Onsager's lower bound for Yb⁵⁴⁺

Yb⁵⁴⁺ (sulfur-like ytterbium) has 16 electrons and a fixed nucleus, with H = Σᵢ(−½∇ᵢ² − 70/rᵢ) + W (continuum, nonrelativistic, atomic units), where W sums 1/rᵢⱼ over 120 pairs. Bound its lowest energy E by replacing W with a one-electron potential.

Bounds are rounded outwards (lower ones down, upper ones up). Gaps and percentages come from the printed numbers.

The Hartree–Fock determinant [Ne] 3s² 3p⁴ ³P gives E ≤ −10409. Its repulsion, 982, is a spherical Hartree energy of 1124 less X = 142 for exchange and self-interaction. Dropping W leaves hydrogenic shells with 2, 8 and 6 electrons, so E ≥ −70²(2/2 + 8/8 + 6/18) ≥ −11434.

Smear each electron into a unit cloud ∝ exp(−|x − xᵢ|²/s²). By Newton's theorem two clouds repel by at most 1/rᵢⱼ, and the 16 clouds minus any screening charge σ have positive Coulomb energy, a square that we drop. If σ is a sum of Gaussians with charges q and radii a,

W ≥ Σᵢu(rᵢ) − D,  u(r) = Σq erf(r/√(a² + s²))/r − 1/(√(2π)s),  D = ΣΣqq′/√(π(a² + a′²)).

The electrons are now independent, so E is at least the sum of the 16 lowest levels of −½∇² − 70/r + u, less D. One Gaussian, with q = 14.2, a = 0.084 and s = 0.036, makes u = 14.2 erf(r/√0.008352)/r − 1/(0.036√(2π)) and D = 14.2²/(0.084√(2π)) ≤ 957.66. Sturm counts bound the levels from below, per electron: 1s² −2289.84, 2s² −490.12, 2p⁶ −480.45, 3s² −206.18, 3p⁴ −201.28, so E ≥ −9660.10 − 957.66 ≥ −10618.

Mean radii run from 0.022 to 0.21, so let each electron take, at each r, the allowed s that makes u largest. Each row refits the parameters (the first four rows start from the later ones), and its gap is measured from −10409.

Gaussians in σ | total charge | allowed widths | E ≥ | gap | gap/X | seconds
1 | 14.2 | 0.036 | −10618 | 209 | 1.47 | 0.5
3 | 16 | 0.034 | −10599 | 190 | 1.34 | 0.4
3 | 16.03 | 0.025, 0.066 | −10558 | 149 | 1.05 | 0.5
3 | 16 | 0.019, 0.035, 0.079 | −10546 | 137 | 0.965 | 0.3
1 | 13.5 | all | −10572 | 163 | 1.15 | 0.3
2 | 15.6 | all | −10539 | 130 | 0.915 | 0.3
3 | 15.9 | all | −10535 | 126 | 0.887 | 0.8

Of the first row's gap, more Gaussians alone remove 9.1%, free widths alone 22%, and both 40%.

With the single width 0.034, (q, a) = (1.4, 0.037), (6.7, 0.065), (7.9, 0.17) gives D ≤ 984.51 and, per electron, the lower bounds 1s² −2281.97, 2s² −489.86, 2p⁶ −479.35, 3s² −202.22, 3p⁴ −197.48, so E ≥ −9614.12 − 984.51 ≥ −10599.

The last row's (q, a) = (1.9, 0.022), (6.6, 0.064), (7.4, 0.18) gives D ≤ 1043.41 (the unrounded sum of self-energies near 65.5, 272, 121 and cross terms near 209, 87.5, 288). At a few radii, with one term for each Gaussian and the smeared electron's self-energy last, adding the terms as rounded:

r | best s | u(r) | screened charge 70 − ru
0.01 | 0.015 | 77 + 112 + 46 − 27 = 208 | 67.9
0.02 | 0.017 | 66 + 109 + 46 − 23 = 198 | 66.0
0.05 | 0.027 | 36.4 + 91.3 + 44.7 − 14.8 = 157.6 | 62.1
0.1 | 0.045 | 18.9 + 61.3 + 41.0 − 8.9 = 112.3 | 58.8
0.2 | 0.087 | 9.5 + 32.7 + 31.2 − 4.6 = 68.8 | 56.2
0.5 | 0.24 | 3.79 + 13.14 + 14.53 − 1.66 = 29.80 | 55.1

Its lowest levels, beside those of the bare nucleus:

subshell | electrons | −70²/2n² | level ≥ | running sum
1s | 2 | −2450 | −2255.57 | −4511.14
2s | 2 | −613 | −486.21 | −5483.56
2p | 6 | −613 | −474.37 | −8329.78
3s | 2 | −272 | −196.72 | −8723.22
3p | 4 | −272 | −192.07 | −9491.50

So E ≥ −9491.50 − 1043.41 ≥ −10535, and the gap of 126 is 1.2% of the upper bound's size and 13% of the repulsion. Deleting each Gaussian in turn, without refitting, costs 57, 270 and 121.

Evaluating each step in the determinant splits the gap (uncertified):

source | first row | last row
smearing | 103.3 | 57.6
square: clouds about their spherical mean | 85.1 | 67.4
square: that mean minus σ | 18.2 | 0.1
the rest: orbital relaxation, mesh and rounding | 2.4 | 0.9

The hole energy, u minus the potential of σ, stands in for exchange. Per electron:

orbital | ⟨r⟩ | s there | exchange | hole energy | ratio
1s | 0.022 | 0.017 | −24.3 | −36.8 | 1.5
2s | 0.090 | 0.041 | −9.05 | −15.9 | 1.8
2p | 0.077 | 0.036 | −8.97 | −18.1 | 2.0
3s | 0.21 | 0.092 | −3.67 | −7.42 | 2.0
3p | 0.20 | 0.087 | −3.63 | −7.97 | 2.2

Summed over the determinant's electrons, hole energies overshoot exchange by 25, 68 and 25 in shells n = 1, 2 and 3. The gap is 66% of the 3p orbital's binding energy, 190.